Two-electron density-matrix bounds for HSCl with Cl–S–H at 150°, (10e, 7o)

The model geometry is Cs, with these bond lengths in Å: S–Cl 2.06; S–H 1.35. Angle: H–S–Cl 96°. From there the angle Cl–S–H is set to 150°. H is the Coulomb Hamiltonian of 10 electrons in the 7 natural orbitals of a ¹A′ CASSCF/def2-SVP solution, with 12 inner orbitals (10 a′, 2 a″) kept full. This finite model is defined by its integrals in double precision, and its lower bounds say nothing about the continuum.

Orbitals (Cs labels; main atomic weights):
1 (a″): π(S–Cl); Cl 3p 82%, S 3p 18%
2 (a′): mixed; S 3s 55%, Cl 3p 29%
3 (a″): π*(S–Cl); S 3p 82%, Cl 3p 18%
4 (a′): σ(S–H); S 3p 51%, H 1s 39%
5 (a′): σ(S–Cl); S 3p 49%, Cl 3p 49%
6 (a′): σ*(S–Cl); S 3p 38%, Cl 3p 35%
7 (a′): σ*(S–H); S 3p 44%, H 1s 42%

The determinant Φ with occupations |2222200⟩ lies at −857.2325 hartree. E is H's lowest singlet eigenvalue, in millihartree (mEh) from there, and −E will be called the correlation energy. How closely does each positivity condition bound E, and what does it forbid?

Energy bounds are rounded outwards (lower ones down, upper ones up). The gaps and percentages that follow come from the printed numbers, and are rounded down where marked ≥.

⟨H⟩ is linear in the one- and two-electron density matrices (the moments), so its minimum under conditions that every state obeys is a lower bound, here certified in interval arithmetic. The minimizing moments are called the optimum. With annihilators a, occupations n = a†a and their total N, ⟨B†B⟩ ≥ 0 for any linear combination B of monomials aa (D), a†a† (Q) or a†a (G). For aaa (T1) or a†aa (T2), the three-electron terms cancel in ⟨B†B + BB†⟩ ≥ 0. The moments are spin-invariant, and obey the sum rules ⟨X(N − 10)⟩ = ⟨XS_z⟩ = 0 for X = 1 or a†a. So the 10 electrons form 15 singlet and 30 triplet pairs, and the 4 holes 3 and 3. The 365 distinct moments fill blocks of these sizes.
operators | A′ | A″
D, Q, spin 0 | 18 | 10
D, Q, spin 1 | 11 | 10
G, spin 0 | 29 | 20
G, spin 1 | 29 | 20
T1, spin 1/2 | 60 | 52
T1, spin 3/2 | 15 | 20
T2, spin 1/2 | 185 | 158
T2, spin 3/2 | 75 | 72

H couples Φ by V = 105 mEh to a function with occupations |2222020⟩ that lies Δ = 572 above it, so those two alone reach about Δ/2 − √(V² + Δ²/4) = −19. Full CI (106 ¹A′ functions) gives a state Ψ with the leading weights |2222200⟩ 0.945, |2222020⟩ 0.028, |2220202⟩ 0.0055, |2220211⟩ 0.0048, |2221111⟩ 0.0036, |2220220⟩ 0.0031 and occupations 1.999, 1.996, 1.993, 1.968, 1.933, 0.084, 0.027. Ψ proves E ≤ −47.3696 and is numerically exact, so a lower bound's gap to that is its own slack. Among cheaper upper bounds, CISD (38 functions) gives −46.21 and CISDT (78 functions) gives −46.53.

In the ladder, Pauli caps each spin orbital at one electron. An eigenvalue is the least value of a condition's mean square over B with coefficients of norm 1, and the last column has those below −10⁻⁵ of the next two conditions, at each optimum.
conditions | E ≥ | gap | gap over −E | seconds | eigenvalues
D | −6197 | 6149.6304 | 12982% | 0.06 | Q −4.0, G −20
D+Pauli | −3938 | 3890.6304 | 8213% | 0.05 | Q −1.0, G −7.0
DQ | −78.7 | 31.3304 | 66% | 0.08 | G −0.10, T1 −0.049
DG | −72.6 | 25.2304 | 53% | 0.1 | Q −0.16, T1 −0.15
DQG | −49.323 | 1.9534 | 4.1% | 0.2 | T1 −0.0021, T2 −0.0043
DQG+T1 | −48.651 | 1.2814 | 2.7% | 0.3 | T2 −0.0019
DQG+T2 | −47.3889 | 0.0193 | 0.041% | 1.9 | –
DQG+T1+T2 | −47.3889 | 0.0193 | 0.041% | 2.2 | –

D alone lets orbital 4 [σ(S–H)] hold 4.51 electrons, and Pauli closes 37% of the D gap.

The D+Pauli optimum violates Q, for example on orbital 1 [π(S–Cl)]. For B = a†₁↑a†₁↓, B†B = (1−n₁↑)(1−n₁↓) = 1 − n₁↑ − n₁↓ + n₁↑n₁↓ has the rounded mean 0.000 in Ψ, but −0.703 in that optimum. In all, Q closes 99.2% of the D+Pauli gap. Imposing this inequality alone gives E ≥ −3932, or 0.2% of the gain from Q.

The DQ optimum violates G, for example on orbital 7 [σ*(S–H)]. For B = a†₇↑a₇↓, B†B = (1−n₇↑)n₇↓ = n₇↓ − n₇↑n₇↓ has the mean 0.006 in Ψ, but −0.009 in that optimum. In all, G closes 94% of the DQ gap. Imposing this inequality alone gives E ≥ −77.9, or 2.7% of the gain from G.

The DG optimum violates Q, for example on orbitals 1 [π(S–Cl)] and 3 [π*(S–Cl)]. For B = a†₁↑a†₃↑, B†B = (1−n₁↑)(1−n₃↑) = 1 − n₁↑ − n₃↑ + n₁↑n₃↑ has the rounded mean 0.000 in Ψ, but −0.030 in that optimum. In all, Q closes 92% of the DG gap. Imposing this inequality alone gives E ≥ −67.9, or 20% of the gain from Q. All of Q on these 2 orbitals gives E ≥ −66.59, or 26% of that gain.

The DQG optimum violates T1, for example on orbitals 4 [σ(S–H)], 5 [σ(S–Cl)], 6 [σ*(S–Cl)] and 7 [σ*(S–H)]. Take B₁ = a₅↓a₅↑a₄↑, B₂ = a₆↓a₆↑a₄↑ and B₃ = a₇↓a₇↑a₄↑ (braces are anticommutators).
rounded mean of | Ψ | DQG
{B₁†, B₁} = n₄↑n₅↑n₅↓ + (1−n₄↑)(1−n₅↑)(1−n₅↓) = 1 − n₄↑ − n₅↑ − n₅↓ + n₄↑n₅↑ + n₄↑n₅↓ + n₅↑n₅↓ | 0.95060 | 0.95000
{B₂†, B₂} = n₄↑n₆↑n₆↓ + (1−n₄↑)(1−n₆↑)(1−n₆↓) | 0.03741 | 0.03928
{B₃†, B₃} = n₄↑n₇↑n₇↓ + (1−n₄↑)(1−n₇↑)(1−n₇↓) | 0.00395 | 0.00249
{B₁†, B₂} = [n₄↑ + (1−n₄↑)]a†₅↑a†₅↓a₆↓a₆↑ = a†₅↑a†₅↓a₆↓a₆↑ | −0.16433 | −0.17014
{B₁†, B₃} = [n₄↑ + (1−n₄↑)]a†₅↑a†₅↓a₇↓a₇↑ = a†₅↑a†₅↓a₇↓a₇↑ | −0.01604 | −0.00913
{B₂†, B₃} = [n₄↑ + (1−n₄↑)]a†₆↑a†₆↓a₇↓a₇↑ = a†₆↑a†₆↓a₇↓a₇↑ | 0.00739 | 0.00662
For B = B₁ + 6B₂ − 11B₃, the last column gives ⟨B†B + BB†⟩ = 0.95000 + 36×0.03928 + 121×0.00249 − 12×0.17014 + 22×0.00913 − 132×0.00662 = −0.04929, against 0.18075 in Ψ. In all, T1 closes 34% of the DQG gap. Imposing this 3×3 block alone gives E ≥ −49.320, or 0.4% of the gain from T1. All of T1 on these 4 orbitals gives E ≥ −49.197, or 19% of that gain.

The DQG optimum violates T2, for example on orbitals 4 [σ(S–H)], 5 [σ(S–Cl)] and 7 [σ*(S–H)]. Take B₁ = a†₄↓a₇↑a₅↑, B₂ = a†₅↓a₇↑a₄↑ and B₃ = a†₄↓a₇↑a₄↑.
rounded mean of | Ψ | DQG
{B₁†, B₁} = (1−n₄↓)n₅↑n₇↑ + n₄↓(1−n₅↑)(1−n₇↑) = n₄↓ − n₄↓n₅↑ − n₄↓n₇↑ + n₅↑n₇↑ | 0.0376 | 0.0399
{B₂†, B₂} = n₄↑(1−n₅↓)n₇↑ + (1−n₄↑)n₅↓(1−n₇↑) | 0.0073 | 0.0057
{B₃†, B₃} = n₄↑(1−n₄↓)n₇↑ + (1−n₄↑)n₄↓(1−n₇↑) | 0.0023 | 0.0026
{B₁†, B₂} = −[n₇↑ + (1−n₇↑)]a†₅↑a†₅↓a₄↓a₄↑ = −a†₅↑a†₅↓a₄↓a₄↑ | −0.0071 | −0.0065
{B₁†, B₃} = [(1−n₄↓)n₇↑ − n₄↓(1−n₇↑)]a†₅↑a₄↑ = −(n₄↓ − n₇↑)a†₅↑a₄↑ | 0.0042 | 0.0034
{B₂†, B₃} = −[n₄↑n₇↑ − (1−n₄↑)(1−n₇↑)]a†₄↓a₅↓ = (1 − n₄↑ − n₇↑)a†₄↓a₅↓ | 0.0024 | 0.0034
For B = B₁ + 3B₂ − 4B₃, the last column gives ⟨B†B + BB†⟩ = 0.0399 + 9×0.0057 + 16×0.0026 − 6×0.0065 − 8×0.0034 − 24×0.0034 = −0.0150, against 0.0063 in Ψ. In all, T2 closes 99.0% of the DQG gap. Imposing this 3×3 block alone gives E ≥ −49.260, or 3.3% of the gain from T2. All of T2 on these 3 orbitals gives E ≥ −49.234, or 4.6% of that gain.

The DQG+T1 optimum violates T2, for example on orbitals 3 [π*(S–Cl)] and 6 [σ*(S–Cl)]. For B = a†₃↓a₆↑a₃↑, {B†, B} = n₃↑(1−n₃↓)n₆↑ + (1−n₃↑)n₃↓(1−n₆↑) = n₃↓ − n₃↑n₃↓ + n₃↑n₆↑ − n₃↓n₆↑ has the mean 0.00009 in Ψ, but −0.00014 in that optimum. In all, T2 closes 98% of the DQG+T1 gap. Imposing this inequality alone gives E ≥ −48.648, or 0.2% of the gain from T2. All of T2 on these 2 orbitals gives E ≥ −48.648, or 0.2% of that gain.

The optima's moments, here and above, are uncertified. In this selection, n with no arrow counts both spins, and S is an orbital's spin.
rounded mean of | Ψ | DQG+T1+T2 | DQG+T1 | DQG | DQ
n₁ | 1.999 | 1.999 | 1.999 | 1.999 | 1.998
n₂ | 1.996 | 1.996 | 1.995 | 1.995 | 1.962
n₃ | 1.993 | 1.993 | 1.990 | 1.992 | 1.977
n₄ | 1.968 | 1.968 | 1.968 | 1.967 | 1.956
n₅ | 1.933 | 1.933 | 1.931 | 1.929 | 1.938
n₆ | 0.084 | 0.084 | 0.089 | 0.089 | 0.125
n₇ | 0.027 | 0.027 | 0.028 | 0.029 | 0.045
a†₆↑a†₆↓a₅↓a₅↑ | −0.164 | −0.164 | −0.167 | −0.170 | −0.158
a†₇↑a†₇↓a₄↓a₄↑ | −0.076 | −0.076 | −0.079 | −0.082 | −0.125
a†₆↑a†₆↓a₄↓a₄↑ | −0.055 | −0.055 | −0.050 | −0.051 | −0.049
S₆·S₇ | −0.008 | −0.008 | −0.008 | −0.008 | −0.007

So −47.3889 ≤ E ≤ −47.3696. CISD provably holds at least 46.21/49.323 ≥ 93.6% of the correlation energy by DQG, and 46.21/47.3889 ≥ 97.5% by DQG+T1+T2.